Choosing N-representability conditions beyond P, Q and G: 7 electrons in 7 orbitals of C₃⁺ as a chain with spacing 1.35 Å and an angle of 110°

C₃⁺, as a chain with spacing 1.35 Å and an angle of 110°. It lies in the yz plane. We keep 7 electrons in 7 localized ROHF/cc-pVDZ orbitals of the doublet, and freeze the other 10. Filled in the mean field: 1 = sp(C3), 2 = σ(C1–C2–C3), 3 = πx(C1–C2–C3). Half filled: 4 = sp(C1). Empty: 5 = π*(C1–C2), 6 = π*(C2–C3), 7 = πx*(C1–C2).

H = Σ h_pq E_pq + ½ Σ (pq|rs)(E_pq E_rs − δ_qr E_ps), where E_pq = a_p†a_q + b_p†b_q, and a and b annihilate up and down electrons. Our bounds are for this finite model, defined by these rounded integrals, with h_pq = h_qp, (pq|rs) = (qp|rs) = (rs|pq) and all others zero. Repulsion integrals under 10 were replaced by their mean field. All energies are in millihartree.
h11 = −2859, h22 = −2939, h33 = −2935, h44 = −2792, h55 = −2649, h66 = −2711, h77 = −2618, h12 = −24, h14 = 4, h15 = −6, h16 = −40, h24 = −2, h25 = 14, h26 = −23, h37 = 81, h45 = −22, h46 = 31, h56 = 48
(11|11) = 665, (11|22) = 283, (11|33) = 293, (11|44) = 201, (11|55) = 229, (11|66) = 537, (11|77) = 234, (22|22) = 452, (22|33) = 404, (22|44) = 358, (22|55) = 431, (22|66) = 355, (22|77) = 414, (33|33) = 439, (33|44) = 374, (33|55) = 403, (33|66) = 343, (33|77) = 443, (44|44) = 662, (44|55) = 491, (44|66) = 246, (44|77) = 479, (55|55) = 511, (55|66) = 293, (55|77) = 465, (66|66) = 552, (66|77) = 295, (77|77) = 508
(13|13) = 10, (16|16) = 88, (23|23) = 21, (24|24) = 24, (25|25) = 122, (26|26) = 65, (27|27) = 26, (34|34) = 16, (35|35) = 12, (37|37) = 122, (45|45) = 49, (46|46) = 11, (47|47) = 45, (56|56) = 26, (57|57) = 22
(11|14) = −23, (11|15) = 28, (11|24) = −24, (11|25) = −24, (11|26) = 99, (11|37) = −38, (11|45) = 11, (11|46) = −38, (11|56) = −15, (22|25) = −43, (22|26) = −51, (22|37) = −40, (22|45) = 15, (22|46) = 10, (22|56) = 28, (33|16) = 10, (33|25) = −11, (33|26) = −28, (33|37) = −26, (33|46) = 12, (44|14) = 19, (44|15) = −22, (44|16) = 19, (44|24) = 51, (44|25) = 107, (44|26) = −41, (44|37) = 111, (44|45) = −18, (44|46) = 33, (44|56) = −35, (55|14) = 12, (55|15) = −19, (55|16) = 15, (55|24) = 18, (55|25) = 43, (55|26) = −64, (55|37) = 40, (55|46) = 25, (66|14) = −12, (66|15) = 14, (66|24) = −29, (66|25) = −42, (66|26) = 77, (66|37) = −51, (66|45) = 13, (66|46) = −32, (77|14) = 11, (77|15) = −15, (77|16) = 12, (77|24) = 16, (77|25) = 24, (77|26) = −55, (77|37) = 29, (77|46) = 23
(12|16) = 25, (16|25) = 14, (16|37) = 11, (23|57) = 16, (24|25) = 30, (24|37) = 28, (24|45) = 15, (25|26) = 18, (25|37) = 93, (25|56) = −50, (26|46) = −20, (26|56) = −22, (27|35) = 13, (27|47) = 11, (34|47) = 22, (37|45) = −10, (37|56) = −37

How cheaply can we bound the energy E of the lowest doublet to within 5? The variational 2-RDM (two-electron reduced density matrix) lower bound, or bootstrap, is a semidefinite program. Its unknowns are the one- and two-body moments (expectation values), and it minimizes ⟨H⟩ under conditions that the true state meets. The moments that it finds, the minimizer, need not be those of any state. They can be taken real, and averaged over spin rotations and the changes of orbitals' signs that leave H unchanged. For an open shell, averaging over rotations makes the program smaller but the bound weaker. We start with the sum rules ⟨N⟩ = 7, ⟨E_pq N⟩ = 7⟨E_pq⟩ and ⟨S²⟩ = ¾, and with ⟨O†O⟩ ≥ 0 for every O that removes two electrons (the P condition), adds two (Q) or moves one (G). At each step we try further conditions, going on to larger ones, up to a limit, if none gains much. We shortlist them by their results, and from that list keep the cheapest that meets the target, or else the cheapest that gains at least nine tenths as much as the best.

For orbital 1, say, α1 = a1†a1, β1 = b1†b1, α1′ = 1 − α1, n1 = E11, m1 = 2 − n1, q1 = n1 − 1, S1 is its spin, and z1, s1 and d1 project on zero, single and double occupation. A configuration lists the number of electrons in each orbital. The upper bound comes from a truncated configuration-interaction (CI) trial state, here CISDT (up to three electrons moved from 2221000), at −13106.76. Its main configurations, with their weights rounded down, are 2221000 88.4%, 2111101 2.2%, 2021200 2.1%, 2201002 1.4%, 0221020 1.4%, 2121100 1.1%. We build several such states with the help of full CI, which is affordable here, and pick one with a small error. Full CI also guides the search, by showing how much is left to gain. Numbers are computed in floating point unless they are called proved. Proved bounds are rounded outwards. Unproved energies and gains can be off by 1 in their last digit, as we round them so that they add up. Working uses the printed numbers, an expectation value given without working uses the unrounded moments, and a 0 may be a small number rounded.

Step 1. P, Q and G give −13140.51, which leaves a gap of 33.75. We show a few of the moments, rounded, in units of 10⁻³. We mostly pick ones that differ a lot from the trial state's, or that a test below depends on.
moment | meaning | trial state | minimizer
d6 | π*(C2–C3) doubly occupied | 18 | 53
m3 | holes in πx(C1–C2–C3) | 71 | 158
s4 | sp(C1) singly occupied | 989 | 916
z3 | πx(C1–C2–C3) empty | 16 | 30
m3n7 | holes in πx(C1–C2–C3) times electrons in πx*(C1–C2) | 102 | 190
E62 | an electron from σ(C1–C2–C3) to π*(C2–C3) | −34 | 3
E52E73 | electrons from σ(C1–C2–C3) to π*(C1–C2) and from πx(C1–C2–C3) to πx*(C1–C2) | −256 | −334
Against the trial state, the minimizer changes the terms of H that move no electrons by +60.2. Among the others, it saves most on moving two electrons from σ(C1–C2–C3) and πx(C1–C2–C3) to π*(C1–C2) and πx*(C1–C2) (−15.3), then an electron from σ(C1–C2–C3) to π*(C2–C3) (−10.5), then a pair from σ(C1–C2–C3) to π*(C2–C3) (−10.0).

Erdahl's T1 condition is ⟨O†O + OO†⟩ ≥ 0 for any sum O of products of three annihilators. The three-body terms cancel. T2 is like T1, but for products of a creator followed by two annihilators. The negative eigenvalues of the whole T1 matrix, over spin orbitals, add up to −1025 in those units, with most weight on products of the orbitals 126 (9%), 146 (8%), 245 (6%) and 136 (4%). Those of T2 add up to −4238, led by 5†16 (3%), 7†37 (3%), 5†26 (2%) and 6†25 (2%).

To find the numbered tests, we scan thousands of simple inequalities at the minimizer, and pick a few that it breaks, favouring short ones with a large estimated gain. For contrast, we sometimes add one that it meets.

(1) An odd number of electrons in πx*(C1–C2) leaves a net spin. With Y = 2 m3 − n7 − 1 and T = 2 S6 + S7, Y + 2Tz is odd, so its square is at least 1, and averaging over rotations gives 3Y² + 4T² ≥ 3.
⟨Y²⟩ = ⟨1 + 3 n7 + 8 z3 + 2 d7 − 4 m3n7⟩ = 1000 + 3(108) + 8(30) + 2(42) − 4(190) = 888
⟨T²⟩ = ⟨3 s6 + ¾ s7 + 4 S6·S7⟩ = 3(7) + ¾(24) + 4(−3) = 27
⟨3Y² + 4T² − 3⟩ = 3(888) + 4(27) − 3000 = −228, which is impossible. The trial state gives 91. Mixing in 228/319 ≈ 71% of the trial state would repair it, so alone it can close at most that much of the gap.

(2) X = m3 − n7, or 2 less the electrons in πx(C1–C2–C3) and πx*(C1–C2), takes integer values, so X² ≥ X.
⟨X⟩ = ⟨m3 − n7⟩ = 158 − 108 = 50
⟨X²⟩ = ⟨m3 + n7 + 2 z3 + 2 d7 − 2 m3n7⟩ = 158 + 108 + 2(30) + 2(42) − 2(190) = 30
⟨½X(X − 1)⟩ = ½(30) − ½(50) = −10, which is impossible. The trial state gives 4.

T2′ extends T2 by letting each of its two squares add its own single annihilators, on any of the same orbitals, to O. Braces limit O to some orbitals. Three sets in braces give the orbitals for each of O's three factors. We can ask that a few orbitals have a positive reduced density matrix, with only the electron numbers and spins that the other orbitals can complete. Its higher moments are new unknowns, shared with any other condition on those orbitals.
A condition's cost is its number of Lagrange multipliers: one for an equation or inequality, and r(r + 1)/2 for each spin block with r rows, which makes 3724 for P, Q and G. Its least eigenvalue is that of its matrix at the current minimizer, in the moments' units, with a row for each distinct product of operators. Its gain is the rise in the bound when we add it and solve again. A density matrix has a row for each allowed state. Higher moments are chosen to make the least eigenvalue as large as possible, even where kept conditions share them.
To search for good orbitals for a type of condition, we estimate the gains of many choices, solve with up to three of the most promising, and list the best. Other candidates may just take the orbitals of a numbered test. In all we solve with 16 conditions, and list 8.
condition | cost | least eigenvalue | gain
(1) alone | 1 | – | 0.18
density matrix of {3,7} | 15 | −2.9 | 0.35
(2) for every choice of orbitals | 21 | – | 0.14
density matrix of {3,4,7} | 105 | −1.9 | 3.62
density matrix of {3,6,7} | 105 | −0.78 | 0.46
T2′ on {4,6}†{2}{5,6} | 146 | −6.2 | 0.35
T1 on {1,2,5,6} | 220 | −21 | 3.56
T1 on {2,4,7}{3,4,5}{3,4,7} | 520 | −22 | 5.85
We keep T1 on {2,4,7}{3,4,5}{3,4,7}, and the gap falls to 27.90.

Step 2.
moment | meaning | trial state | minimizer
n6 | electrons in π*(C2–C3) | 40 | 118
m1n6 | holes in sp(C3) times electrons in π*(C2–C3) | 61 | 165
m2n6 | holes in σ(C1–C2–C3) times electrons in π*(C2–C3) | 18 | 159
n5n6 | electrons in π*(C1–C2) times electrons in π*(C2–C3) | 3 | 109
E62 | an electron from σ(C1–C2–C3) to π*(C2–C3) | −34 | −1

The negative eigenvalues of T1 add up to −844, led by 126 (9%), 146 (6%), 136 (5%) and 256 (5%). Those of T2 add up to −3682, led by 5†16 (3%), 6†25 (3%), 6†26 (3%) and 5†26 (2%).

(3) This tests the amplitude for moving a pair from sp(C3) to π*(C2–C3) with the T2 operators u = b5†a1b6, v = a6†a1a5 and w = b1†a5b6, writing (u,v) for ⟨u†v + vu†⟩.
(u,u) = ⟨α1β5′β6 + α1′β5β6′⟩ = ⟨½ n6 + ¼ m1n5 − ¼ m1n6 − ¼ n5n6 + ⅓ S1·S5 − ⅓ S1·S6 − ⅓ S5·S6⟩ = ½(118) + ¼(69) − ¼(165) − ¼(109) + ⅓(−14) − ⅓(3) − ⅓(4) = 0.75
(v,v) = ⟨α1α5α6′ + α1′α5′α6⟩ = ⟨½ n5 − ¼ m1n5 + ¼ m1n6 − ¼ n5n6 + ⅓ S1·S5 − ⅓ S1·S6 − ⅓ S5·S6⟩ = ½(135) − ¼(69) + ¼(165) − ¼(109) + ⅓(−14) − ⅓(3) − ⅓(4) ≈ 57
(w,w) = ⟨β1′α5β6 + β1α5′β6′⟩ = ⟨1 − ½ m1 − ½ n5 − ½ n6 + ¼ m1n5 + ¼ m1n6 + ¼ n5n6 + ⅓ S1·S5 − ⅓ S1·S6 − ⅓ S5·S6⟩ = 1000 − ½(98) − ½(135) − ½(118) + ¼(69) + ¼(165) + ¼(109) + ⅓(−14) − ⅓(3) − ⅓(4) ≈ 903
(u,v) = ⟨a6†b6†b5a5⟩ = ⟨½ E65²⟩ = ½(40) = 20
(u,w) = ⟨−a5†b5†b1a1⟩ = ⟨−½ E51²⟩ = −½(20) = −10
(v,w) = ⟨−a6†b6†b1a1⟩ = ⟨−½ E61²⟩ = −½(−332) = 166
For O = 8u − 4v + w, (O,O) = 64(0.75) + 16(57) + 903 − 64(20) + 16(−10) − 8(166) = −905, which is impossible. The trial state gives 803. So alone it can close at most 905/1708 ≈ 53% of the gap.

We solve with 21 conditions, and list 10.
condition | cost | least eigenvalue | gain
(3) alone | 1 | – | 0.27
T1 on {1,2,6} | 37 | −10 | 0.90
density matrix of {3,4,7} | 105 | −0.62 | 0.90
density matrix of {1,2,6} | 105 | −1.2 | 2.12
T1 on {2,6}{1,5,6}{2,5,6} | 146 | −17 | 2.73
T2 on {1,5,6} | 423 | −19 | 0.68
T2′ on {4,6}†{2,6}{2,4,5} | 520 | −21 | 1.29
T1 on {1,2,4,5,6} | 875 | −27 | 8.57
density matrix of {1,2,5,6} | 943 | −0.64 | 7.08
T2 on {2,5,6}†{2,6}{1,4,5,6} | 1266 | −22 | 2.87
We keep T1 on {1,2,4,5,6}, and the gap falls to 19.33.

Step 3.
moment | meaning | trial state | minimizer
n6 | electrons in π*(C2–C3) | 40 | 90
z1 | sp(C3) empty | 15 | 24
m3n6 | holes in πx(C1–C2–C3) times electrons in π*(C2–C3) | 2 | 101
S1·S3 | spin correlation of sp(C3) and πx(C1–C2–C3) | 0 | 11
E73² | a pair from πx(C1–C2–C3) to πx*(C1–C2) | −227 | −296

The negative eigenvalues of T1 add up to −283, led by 136 (14%), 137 (6%), 257 (5%) and 447 (5%). Those of T2 add up to −1530, led by 7†37 (4%), 7†47 (2%), 7†36 (2%) and 3†37 (2%).

(4) The spin of πx(C1–C2–C3) can couple to sp(C3) only while that holds one electron, and S1·S3 is −¾ in a singlet and ¼ in a triplet. So S1·S3 ≤ ¼ s1.
⟨¼ s1 − S1·S3⟩ = ¼(22) − 11 = −5.5, which is impossible. The trial state gives 0.3.

(5) Let T = S2 + S4 + S6, the spin of σ(C1–C2–C3), sp(C1) and π*(C2–C3), and X = s4 − s2 − s6. If just 4 is singly occupied, X = 1 and a spin is left over, so T² ≥ ¾. Otherwise X ≤ 0. So T² ≥ ¾X.
⟨T² − ¾X⟩ = ⟨(3/2) s2 + (3/2) s6 + 2 S2·S4 + 2 S2·S6 + 2 S4·S6⟩ = (3/2)(38) + (3/2)(12) + 2(−15) + 2(−5) + 2(−6) = 23, so it holds. The trial state gives 48.

Three-positivity is ⟨O†O⟩ ≥ 0 for every O with terms of degree one and three, with the three-body moments as new unknowns.
We solve with 32 conditions, and list 12. From a long list like this one we also drop some at random, but never the best of all.
condition | cost | least eigenvalue | gain
density matrix of {1,3} | 15 | −2.9 | 0.09
(4) for every choice of orbitals | 42 | – | 0.15
(5) for every choice of orbitals | 105 | – | 0.00
T2′ on {3,7}†{1,4}{3,7} | 336 | −15 | 0.92
density matrix of {1,2,4,6} | 943 | −0.14 | 2.24
three-positivity on {3,4,7} | 1094 | −7.9 | 0.99
T2′ on {1,3,6,7}†{4}{1,3,4,5,6,7} | 1806 | −13 | 1.29
density matrices of {1,2,4,6} and {1,3,4,7} | 1886 | −0.41 | 3.39
T1 on {2,3,4,5,6,7} | 2695 | −8.5 | 1.74
T2′ on {3,4,5,7} | 2928 | −10 | 1.37
T2′ on {1,2,3,4,5,7}†{3,4}{1,2,3,4,7} | 6789 | −17 | 1.87
all of T1 | 6958 | −16 | 3.67
We keep the density matrices of {1,2,4,6} and {1,3,4,7}, and the gap falls to 15.94.

Step 4.
moment | meaning | trial state | minimizer
m3 | holes in πx(C1–C2–C3) | 71 | 116
n6 | electrons in π*(C2–C3) | 40 | 74
m3n6 | holes in πx(C1–C2–C3) times electrons in π*(C2–C3) | 2 | 58
E73² | a pair from πx(C1–C2–C3) to πx*(C1–C2) | −227 | −285
E52E73 | electrons from σ(C1–C2–C3) to π*(C1–C2) and from πx(C1–C2–C3) to πx*(C1–C2) | −256 | −303
Against the trial state, the minimizer changes the terms of H that move no electrons by +32.3. Among the others, it saves most on moving two electrons from σ(C1–C2–C3) and πx(C1–C2–C3) to π*(C1–C2) and πx*(C1–C2) (−9.9), then a pair from πx(C1–C2–C3) to πx*(C1–C2) (−7.1), then a pair from σ(C1–C2–C3) to π*(C1–C2) (−5.5).

The negative eigenvalues of T1 add up to −179, led by 136 (13%), 257 (10%), 235 (5%) and 367 (5%). Those of T2 add up to −911, led by 7†37 (4%), 2†25 (4%), 2†27 (3%) and 5†25 (3%).

We solve with 11 conditions, and list 7.
condition | cost | least eigenvalue | gain
density matrices of {2,3,6}, {3,4,6}, {3,5,6} and {3,6,7} | 420 | −0.80 | 0.22
three-positivity on {3,6,7} | 1094 | −5.7 | 0.16
three-positivity on {2,3,5,7} | 5732 | −4.5 | 0.71
all of T1 | 6958 | −12 | 2.70
T2′ on {2,3,5,6,7}†{2,5}{2,3,4,5,6,7} | 7363 | −11 | 1.70
T2 on {2,3,4,5,6,7}†{2,3,4,5}{2,3,5,6,7} | 20961 | −13 | 2.87
T2 on {1,2,3,4,5,6,7}†{2,3,4,5}{2,3,5,6,7} | 28504 | −14 | 3.30
We keep T2 on {1,2,3,4,5,6,7}†{2,3,4,5}{2,3,5,6,7}, and the gap falls to 12.64.

Step 5. The unit is now 10⁻⁴.
moment | meaning | trial state | minimizer
m3 | holes in πx(C1–C2–C3) | 713 | 1099
q4 | excess electrons in sp(C1) | 60 | 258
s4 | sp(C1) singly occupied | 9891 | 9657
E73² | a pair from πx(C1–C2–C3) to πx*(C1–C2) | −2273 | −2758
E52E73 | electrons from σ(C1–C2–C3) to π*(C1–C2) and from πx(C1–C2–C3) to πx*(C1–C2) | −2558 | −2896

The negative eigenvalues of T1 add up to −423, led by 136 (40%), 447 (8%), 245 (7%) and 337 (4%). Those of T2 add up to −1309, led by 7†37 (7%), 7†16 (5%), 2†16 (5%) and 6†26 (4%).

We solve with 5 conditions, and list 4.
condition | cost | least eigenvalue | gain
three-positivity on {2,3,4,7} | 5732 | −30 | 0.82
all of T1 | 6958 | −36 | 0.85
T2 on {2,3,4,5,6,7}†{2,3,4,5}{2,3,5,6,7} | 20961 | 0.45 | 0.00
T2′ on {1,2,4,5,6,7}†{2,3,4,6,7}{1,2,3,4,5,6,7} | 47730 | −144 | 5.05
The last addition has cut the gain of T2 on {2,3,4,5,6,7}†{2,3,4,5}{2,3,5,6,7} from 2.87 to 0.00. We keep T2′ on {1,2,4,5,6,7}†{2,3,4,6,7}{1,2,3,4,5,6,7}, and the gap falls to 7.59.

We stop here, as the conditions have grown too costly.

These five additions cost 79515, and fall short of the target. Leaving out each addition in turn would lose 0.00, 0.08, 0.47, 0.00 and 5.05. For comparison, P, Q and G would leave 15.66 with all of T1 at a cost of 6958, or 6.86 with all of T2′ at a cost of 74781.

For the member of the multiplet with Sz = S, which S₊ annihilates, instead of the average over rotations, P, Q and G alone would cost 10675 and leave an energy gap of 23.39.

For the conditions that we kept, the Lagrange multipliers write H as a constant plus terms with nonnegative expectation values (a sum-of-squares certificate, too long to print). Rounding them and the trial state, checking in exact arithmetic and rounding the result outwards proves −13114.35 ≤ E ≤ −13106.75.
Evaluating the certificate in the trial state shows where the remaining gap is, rounded so as to add up: 0.27 in P, 0.56 in Q, 2.42 in G, 0.03 in T1 on {2,4,7}{3,4,5}{3,4,7}, 0.13 in T1 on {1,2,4,5,6}, 0.73 in the density matrices of {1,2,4,6} and {1,3,4,7}, 0.01 in T2 on {1,2,3,4,5,6,7}†{2,3,4,5}{2,3,5,6,7} and 3.44 in T2′ on {1,2,4,5,6,7}†{2,3,4,6,7}{1,2,3,4,5,6,7}. Full CI gives −13110.70, so 3.94 of the gap is the trial state's own error.